Bose–Hubbard model on the zigzag chain at fixed chemical potential: moment bootstrap

Each site of the infinite zigzag chain (short bonds join i to i + 1, and long bonds i to i + 2) holds any number of bosons, n = b†b. A site has 2 short bonds and 2 long bonds.
H = −Σ_short (b_i†b_j + h.c.) − ½ Σ_long (b_i†b_j + h.c.) + 4 Σ n_i(n_i − 1) − 3 Σ n_i.
Bound e, the lowest energy per site over all particle numbers.

Bounds and proved ranges are rounded outwards (lower ends down, upper ends up). Gaps come from the rounded bounds.

For a first lower bound, dropping (b_i − b_j)†(b_i − b_j) ≥ 0 from every bond leaves 4n(n − 1) − 6n on each site. For n = 0, 1, 2, … this convex function starts 0, −6, −4, 6, so e ≥ −6.

Trial states give the upper bounds −3.785 from a mean-field product with ⟨n⟩ = 1.08 and |⟨b⟩| = 0.87; −3.884 from a product of clusters of 4 sites; −3.932, −3.975, −3.979 and −3.981 from matrix-product states of bond dimension 2, 4, 8 and 12.

The bootstrap works with the moments of a large periodic lattice's ground state, which stays a ground state when averaged over the space group, complex conjugation and the global phase. Let 1 be a neighbour of site 0 across a short bond and 2 be a neighbour across a long bond, and average over the choices. Then
e = −3⟨n⟩ + 4⟨b†²b²⟩ − 2⟨b₀†b₁⟩ − ⟨b₀†b₂⟩.
Minimizing this under constraints that the ground state obeys gives a lower bound. For any operators O, the matrix ⟨O†O′⟩ is positive (positivity), and ⟨[H, O]⟩ = 0 (stationarity). As no O can lower the energy, the matrix G(O, O′) = ½⟨O†[H, O′] + O′†[H, O]⟩ is positive too (stability). For example,
G(b, b) = 3⟨n⟩ − 8⟨b†²b²⟩ + 2⟨b₀†b₁⟩ + ⟨b₀†b₂⟩
G(b†, b†) = −3 + 13⟨n⟩ + 8⟨b†²b²⟩ − 2⟨b₀†b₁⟩ − ⟨b₀†b₂⟩
G(n, n) = 2⟨b₀†b₁⟩ + ⟨b₀†b₂⟩
G(b², b²) = −2⟨b†²b²⟩ − 16⟨b†³b³⟩ + 4⟨b₀†²b₀b₁⟩ + 2⟨b₀†²b₀b₂⟩
G(b†b², b†b²) = −5⟨b†²b²⟩ − 21⟨b†³b³⟩ − 8⟨b†⁴b⁴⟩ + 4⟨b₀†²b₀b₁⟩ + 2⟨b₀†²b₀b₂⟩ + 2⟨b₀†³b₀²b₁⟩ + ⟨b₀†³b₀²b₂⟩
G(b†², b†²) = 4 + 104⟨n⟩ + 98⟨b†²b²⟩ + 16⟨b†³b³⟩ − 8⟨b₀†b₁⟩ − 4⟨b₀†b₂⟩ − 4⟨b₀†²b₀b₁⟩ − 2⟨b₀†²b₀b₂⟩
G(b, b†b²) = −5⟨b†²b²⟩ − 8⟨b†³b³⟩ + 2⟨b₀†²b₀b₁⟩ + ⟨b₀†²b₀b₂⟩

The first rung is positivity for the operators 1, b₀², b₀³, and b, b† and n on site 0 and its 4 neighbours. Later rungs add stationarity and stability, which grow with the moments in use, and these groups of operators with their adjoints (not counting any that the first rung has):
hops (8 operators): b_i†b_j, n_j on bonds at site 0
far (48 operators): b within seven steps
two-step (20 operators): b_i†b_k for two-step paths that contain site 0, other than the hops
cubics (42 operators): b_i, n_i b_i, n_i b_j, b_i†b_j² on the hops' bonds
pairs (17 operators): b_i², b_i b_j there
quartics (25 operators): b_i†²b_i², b_i†²b_i b_j, n_i n_j there
integers: ⟨O†(n₀ − m)(n₀ − m − 1)O′⟩ is positive, for m = 0…3 and O of degree 2 or less
Each dual certificate is checked in interval arithmetic. Its residual is controlled by a priori bounds ⟨b†ᵏbᵏ⟩ ≤ 1.8, 1.4, 0.76, 0.60, … for k = 1, 2, …, which follow from G(bᵏ, bᵏ) ≥ 0.

Each row keeps the earlier constraints. Where there was a choice, the first column shows the gap that each candidate would leave, and the best was taken. Gaps to −3.981 are relative to the size of the best trial state's hopping energy, which is 2.32.
gap if added | added | moments | largest matrix | e ≥ | gap | seconds (other candidates excluded)
– | first rung | 11 | 6 | −6.251 | 98% | 0.03
– | stationarity and stability | 17 | 6 | −6.251 | 98% | 0.02
hops 18%, far 98%, two-step 24%, cubics 17%, pairs 98%, quartics 68%, integers 87% | cubics | 95 | 26 | −4.378 | 17% | 0.06
hops 11%, far 17%, two-step 11%, pairs 15%, quartics 10%, integers 13% | quartics | 188 | 31 | −4.212 | 10% | 0.1
hops 7.4%, far 8.6%, two-step 6.5%, pairs 9.9%, integers 9.9% | two-step | 588 | 51 | −4.131 | 6.5% | 0.7
hops 4.9%, far 5.3%, pairs 6.4%, integers 6.3% | hops | 589 | 59 | −4.095 | 4.9% | 0.8
far 3.6%, pairs 4.9%, integers 4.8% | far | 1170 | 59 | −4.065 | 3.6% | 5
pairs 3.6%, integers 3.6% | integers | 1191 | 59 | −4.064 | 3.6% | 6
– | pairs | 1191 | 59 | −4.063 | 3.5% | 6
The last rung has 175 stationarity equations. Its gap is 9.7% without stability, 6.1% without quartics, 5.3% without cubics, 5.1% without hops, 4.8% without far, 4.7% without two-step, 3.7% without stationarity, 3.6% without integers and 3.6% without pairs.

Some optimal moments of the first and last rungs follow. They are uncertified, and quantities at an optimum use their unrounded values. Extremizing a moment on the last rung, with the energy held below the best trial state's, proves a range for it. A dash marks a first-rung moment that isn't in e, or a range that wasn't calculated.
moment | first rung | last rung | proved range
⟨n⟩ | 1.25 | 1.09 | 0.99 to 1.20
⟨b†²b²⟩ | 0.31 | 0.39 | 0.24 to 0.55
⟨b₀†b₁⟩ | 1.25 | 0.80 | 0.66 to 0.91
⟨b₀†b₂⟩ | 1.250 | 0.742 | –
⟨n₀n₁⟩ | – | 1.113 | –
⟨b†³b³⟩ | – | 0.040 | –
At the last optimum, G(b, b†b²)² ≤ G(b, b) G(b†b², b†b²) reads 0.593² ≤ 2.52 × 0.820. The bounds leave open whether the density is exactly 1. Maximizing e under the same constraints, with no trial state, gives e ≤ −2.846. In all, −4.063 ≤ e ≤ −3.981. Fitted to the last rung's moments, the operator A ≈ b₀ + 1.54n₀b₀ − 0.66 Σ_short b_j + 0.066 Σ_long b_j + 0.023n₀ Σ_short b_j − 0.0015n₀ Σ_long b_j − 0.78 Σ_short n_j b_j + 0.11 Σ_long n_j b_j has ⟨A†A⟩ = 0.0031 before rounding, against 1.1 for its first term alone, so its square is a nearly tight constraint.

With stationarity, stability, cubics, quartics and two-step added, at other chemical potentials:
coefficient of Σ n | e ≥ | trial state's e | ⟨n⟩
1 | −0.690 | −0.618 | 0.40 to 0.69
−1 | −2.17 | −2.03 | 0.70 to 1.02
−5 | −6.57 | −6.39 | 1.16 to 1.52
−7 | −9.55 | −9.33 | 1.42 to 1.78